Density-matrix bounds for H₂AlOH as its Al–H bonds stretch, (8e, 8o)

The model geometry is planar C2v, with these bond lengths in Å: Al–O 1.67; O–H1 0.95; Al–H2, Al–H3 1.59. Angles: Al–O–H1 180°, H2–Al–O 119°. From there Al–H2 and Al–H3 are set to r = 1.4, 1.59, 1.9, 2.3, 2.7, 3.2 and 4 Å, the pieces moving rigidly. At each point H is the Coulomb Hamiltonian of 8 electrons in the 8 natural orbitals of a ¹A₁ CASSCF/cc-pVDZ solution, with 8 inner orbitals (5 a₁, 1 b₁, 2 b₂) kept full. This finite model is defined by its integrals in double precision, and its lower bounds say nothing about the continuum.

Orbitals at 1.59 Å (C2v labels; main atomic weights; outer means beyond the valence shells):
1 (a₁): σ(Al–H); H2/H3 1s 45%, Al 3s 33%
2 (b₁): O 2pπ
3 (a₁): σ(O–H1); O 2p 52%, H1 1s 27%
4 (b₂): σ(Al–H); H2/H3 1s 64%, Al 3p 33%
5 (a₁): σ*(Al–H); Al 3s 47%, H2/H3 1s 44%
6 (a₁): σ*(O–H1); H1 1s 63%, O 2p 22%
7 (b₁): outer O p
8 (b₂): σ*(Al–H); Al 3p 51%, H2/H3 1s 33%, non-valence 14%

E(r) is H's lowest singlet eigenvalue, in millihartree (mEh) from −318.558 hartree. The correlation energy will mean its depth below the restricted Hartree–Fock solution of H that is reached from Φ, the closed-shell determinant of these orbitals with most weight in that state. How do the lower bounds hold up along this path, and do MP2 or coupled cluster fall below them?

Energy bounds are rounded outwards (lower ones down, upper ones up), and MP2, CCSD and CCSD(T) energies towards E. The bounds' gaps, and the percentages that follow, come from the printed numbers.

⟨H⟩ is linear in the one- and two-electron density matrices (the moments), so its minimum under conditions that every state obeys is a lower bound, here certified in interval arithmetic. The minimizing moments are called the optimum. With annihilators a, occupations n = a†a and their total N, ⟨B†B⟩ ≥ 0 for any linear combination B of monomials aa (D), a†a† (Q) or a†a (G). For aaa (T1) or a†aa (T2), the three-electron terms cancel in ⟨B†B + BB†⟩ ≥ 0. The moments are spin-invariant, and obey the sum rules ⟨X(N − 8)⟩ = ⟨XS_z⟩ = 0 for X = 1 or a†a.

Full CI gives the trial state Ψ (¹A₁), which is numerically exact, so the gaps below are the lower bounds' own slack.
r | natural occupations | weight of Φ | correlation energy | E ≤
1.4 Å | 1.99 1.98 1.98 1.98 0.02 0.02 0.02 0.01 | 0.97 | 70.5 | −49.025
1.59 Å | 1.98 1.98 1.98 1.97 0.03 0.02 0.02 0.01 | 0.96 | 74.5 | −74.775
1.9 Å | 1.98 1.98 1.97 1.95 0.06 0.03 0.02 0.02 | 0.94 | 86.1 | −47.939
2.3 Å | 1.98 1.98 1.93 1.85 0.16 0.06 0.02 0.02 | 0.87 | 110 | 20.121
2.7 Å | 1.98 1.98 1.90 1.57 0.44 0.09 0.02 0.02 | 0.72 | 150 | 73.458
3.2 Å | 1.98 1.98 1.92 1.12 0.88 0.08 0.02 0.02 | 0.52 | 237 | 93.256
4 Å | 1.98 1.98 1.93 1.01 0.99 0.07 0.02 0.02 | 0.48 | 322 | 92.426

Lower bounds, with each gap as a share of the correlation energy:
r | DQ | DQG | DQG+T1 | DQG+T1+T2
1.4 Å | −176.5 (181%) | −50.512 (2.1%) | −49.514 (0.69%) | −49.114 (0.13%)
1.59 Å | −207.1 (178%) | −76.404 (2.2%) | −75.312 (0.72%) | −74.866 (0.12%)
1.9 Å | −238.5 (221%) | −49.919 (2.3%) | −48.541 (0.70%) | −48.034 (0.11%)
2.3 Å | −409 (390%) | 17.42 (2.5%) | 19.407 (0.65%) | 20.018 (0.094%)
2.7 Å | −470 (362%) | 69.64 (2.5%) | 72.711 (0.50%) | 73.349 (0.073%)
3.2 Å | −487 (245%) | 90.64 (1.1%) | 92.688 (0.24%) | 93.156 (0.042%)
4 Å | −467 (174%) | 90.925 (0.47%) | 92.016 (0.13%) | 92.339 (0.027%)
mean seconds | 0.09 | 0.2 | 0.4 | 2.3

Next is the DQG optimum, uncertified. An eigenvalue is the least value of a condition's mean square over B with coefficients of norm 1 (– if above −10⁻⁵).
r | DQG gap | largest difference from Ψ's occupations | T1 eigenvalue | T2 eigenvalue | gap closed by T1
1.4 Å | 1.487 | 0.0013 | −0.0033 | −0.013 | 67%
1.59 Å | 1.629 | 0.0014 | −0.0052 | −0.016 | 67%
1.9 Å | 1.980 | 0.0016 | −0.0083 | −0.023 | 70%
2.3 Å | 2.701 | 0.0034 | −0.0080 | −0.020 | 74%
2.7 Å | 3.818 | 0.011 | −0.0090 | −0.015 | 80%
3.2 Å | 2.616 | 0.018 | −0.0098 | −0.016 | 78%
4 Å | 1.501 | 0.0048 | −0.0039 | −0.0083 | 73%

At 1.59 Å, Ψ has the leading weights |22220000⟩ 0.960, |12211001⟩ 0.0072, |22202000⟩ 0.0068 (digits are occupations of that point's natural orbitals, in order). The DQG optimum violates T2, for example on orbitals 2 [O 2pπ], 7 [outer O p] and 8 [σ*(Al–H)]. Take B₁ = a†₂↓a₈↓a₇↑ and B₂ = a†₇↓a₈↓a₂↑ (braces are anticommutators).
rounded mean of | Ψ | DQG
{B₁†, B₁} = (1−n₂↓)n₇↑n₈↓ + n₂↓(1−n₇↑)(1−n₈↓) = n₂↓ − n₂↓n₇↑ − n₂↓n₈↓ + n₇↑n₈↓ | 0.9814 | 0.9909
{B₂†, B₂} = n₂↑(1−n₇↓)n₈↓ + (1−n₂↑)n₇↓(1−n₈↓) | 0.0128 | 0.0040
{B₁†, B₂} = −[n₈↓ + (1−n₈↓)]a†₇↑a†₇↓a₂↓a₂↑ = −a†₇↑a†₇↓a₂↓a₂↑ | 0.0755 | 0.0809
In the last column the cross term's size exceeds the Cauchy–Schwarz limit √(0.9909×0.0040) = 0.0630. For B = B₁ − 9B₂, ⟨B†B + BB†⟩ = 0.9909 + 81×0.0040 − 18×0.0809 = −0.1413, against 0.6592 in Ψ. Alone, this 2×2 block gives E ≥ −76.400, closing 0.2% of the gap.

That optimum also violates T1, for example on orbitals 4 [σ(Al–H)], 5 [σ*(Al–H)] and 6 [σ*(O–H1)]. Take B₁ = a₆↑a₅↓a₅↑ and B₂ = a₆↑a₄↓a₄↑.
rounded mean of | Ψ | DQG
{B₁†, B₁} = n₅↑n₅↓n₆↑ + (1−n₅↑)(1−n₅↓)(1−n₆↑) = 1 − n₅↑ − n₅↓ − n₆↑ + n₅↑n₅↓ + n₅↑n₆↑ + n₅↓n₆↑ | 0.971 | 0.981
{B₂†, B₂} = n₄↑n₄↓n₆↑ + (1−n₄↑)(1−n₄↓)(1−n₆↑) | 0.018 | 0.004
{B₁†, B₂} = [n₆↑ + (1−n₆↑)]a†₅↑a†₅↓a₄↓a₄↑ = a†₅↑a†₅↓a₄↓a₄↑ | −0.083 | −0.085
In the last column the cross term's size exceeds the Cauchy–Schwarz limit √(0.981×0.004) = 0.063. For B = B₁ + 9B₂, ⟨B†B + BB†⟩ = 0.981 + 81×0.004 − 18×0.085 = −0.225, against 0.935 in Ψ. Alone, this 2×2 block gives E ≥ −76.402, closing 0.1% of the gap.

At 2.7 Å, where the DQG gap is largest in mEh, Ψ has the leading weights |22220000⟩ 0.725, |22202000⟩ 0.174, |22111100⟩ 0.065. The DQG optimum violates T2, for example on orbitals 3, 4 [σ(Al–H)] and 5, 6 [σ*(Al–H)]. Take B₁ = a†₄↓a₆↑a₃↑ and B₂ = a†₆↓a₆↑a₅↑.
rounded mean of | Ψ | DQG
{B₁†, B₁} = n₃↑(1−n₄↓)n₆↑ + (1−n₃↑)n₄↓(1−n₆↑) = n₄↓ − n₃↑n₄↓ + n₃↑n₆↑ − n₄↓n₆↑ | 0.006 | 0.004
{B₂†, B₂} = n₅↑n₆↑(1−n₆↓) + (1−n₅↑)(1−n₆↑)n₆↓ | 0.007 | 0.002
{B₁†, B₂} = [n₆↑ + (1−n₆↑)]a†₃↑a†₆↓a₅↑a₄↓ = a†₃↑a†₆↓a₅↑a₄↓ | 0.006 | 0.009
In the last column the cross term's size exceeds the Cauchy–Schwarz limit √(0.004×0.002) = 0.003. For B = B₁ − B₂, ⟨B†B + BB†⟩ = 0.004 + 0.002 − 2×0.009 = −0.012, against 0.001 in Ψ. Alone, this 2×2 block gives E ≥ 70.19, closing 14% of the gap.

That optimum also violates T1, for example on orbitals 3, 4 [σ(Al–H)] and 5, 6 [σ*(Al–H)]. Take B₁ = a₆↑a₅↓a₃↑ and B₂ = a₅↓a₅↑a₄↑.
rounded mean of | Ψ | DQG
{B₁†, B₁} = n₃↑n₅↓n₆↑ + (1−n₃↑)(1−n₅↓)(1−n₆↑) = 1 − n₃↑ − n₅↓ − n₆↑ + n₃↑n₅↓ + n₃↑n₆↑ + n₅↓n₆↑ | 0.044 | 0.038
{B₂†, B₂} = n₄↑n₅↑n₅↓ + (1−n₄↑)(1−n₅↑)(1−n₅↓) | 0.006 | 0.003
{B₁†, B₂} = −[n₅↓ + (1−n₅↓)]a†₃↑a†₆↑a₅↑a₄↑ = −a†₃↑a†₆↑a₅↑a₄↑ | −0.015 | −0.020
In the last column the cross term's size exceeds the Cauchy–Schwarz limit √(0.038×0.003) = 0.011. For B = B₁ + 2B₂, ⟨B†B + BB†⟩ = 0.038 + 4×0.003 − 4×0.020 = −0.030, against 0.008 in Ψ. Alone, this 2×2 block gives E ≥ 69.95, closing 8.1% of the gap.

At 4 Å, Ψ has the leading weights |22220000⟩ 0.479, |22202000⟩ 0.469, |22020200⟩ 0.017. The DQG optimum violates T1, for example on orbitals 4, 5 [nonbonding] and 8 [partly outer O p]. For B = a₈↑a₅↑a₄↑, {B†, B} = n₄↑n₅↑n₈↑ + (1−n₄↑)(1−n₅↑)(1−n₈↑) = 1 − n₄↑ − n₅↑ − n₈↑ + n₄↑n₅↑ + n₄↑n₈↑ + n₅↑n₈↑ has the mean 0.0002 in Ψ, but −0.0007 in that optimum. Alone, this inequality, the better of two tried, gives E ≥ 90.927, closing 0.1% of the gap.

MP2, CCSD (iterated from the CISD amplitudes) and CCSD(T) are floating-point values for the same H, on the restricted Hartree–Fock solution that Φ relaxes to. A value below a lower bound is marked with the first rung that shows it. Unmarked values lie above E.
r | HOMO–LUMO gap (hartree) | MP2 | CCSD | CCSD(T)
1.4 Å | 1.00 | −32.5 | −48.921 | −48.948
1.59 Å | 0.85 | −56.1 | −74.650 | −74.691
1.9 Å | 0.63 | −23.0 | −47.740 | −47.827
2.3 Å | 0.44 | 59.0 | 20.62 | 20.289
2.7 Å | 0.31 | 136.6 | 73.07 < DQG+T1+T2 | 72.17 < DQG+T1
3.2 Å | 0.19 | 198.8 | 88.5 < DQG | 88.0 < DQG
4 Å | 0.09 | 46.1 < DQG | 92.490 | 89.9 < DQG
CCSD is below this H's exact energy at 2.7 Å and 3.2 Å, at 3.2 Å by at least 93.156 − 88.5 = 4.656 mEh (2.0% of the correlation energy). CCSD(T) is below this H's exact energy at 2.7 Å, 3.2 Å and 4 Å, at 3.2 Å by at least 93.156 − 88.0 = 5.156 mEh (2.2% of the correlation energy). MP2 is below this H's exact energy at 4 Å, by at least 92.339 − 46.1 = 46.239 mEh (14% of the correlation energy).

One point's lower bound and another's upper bound enclose E(4 Å) − E(1.59 Å), which the trial energies put at 167.201.
conditions | at least | at most | width over that
DQG | 90.925 − (−74.775) = 165.7 | 92.426 − (−76.404) = 168.83 | 1.9%
DQG+T1 | 92.016 − (−74.775) = 166.791 | 92.426 − (−75.312) = 167.738 | 0.57%
DQG+T1+T2 | 92.339 − (−74.775) = 167.114 | 92.426 − (−74.866) = 167.292 | 0.11%
DQG proves that 1.59 Å is the lowest of these points in this orbital space, whereas DQ cannot rule out 1.4 Å, 1.9 Å, 2.3 Å, 2.7 Å, 3.2 Å or 4 Å.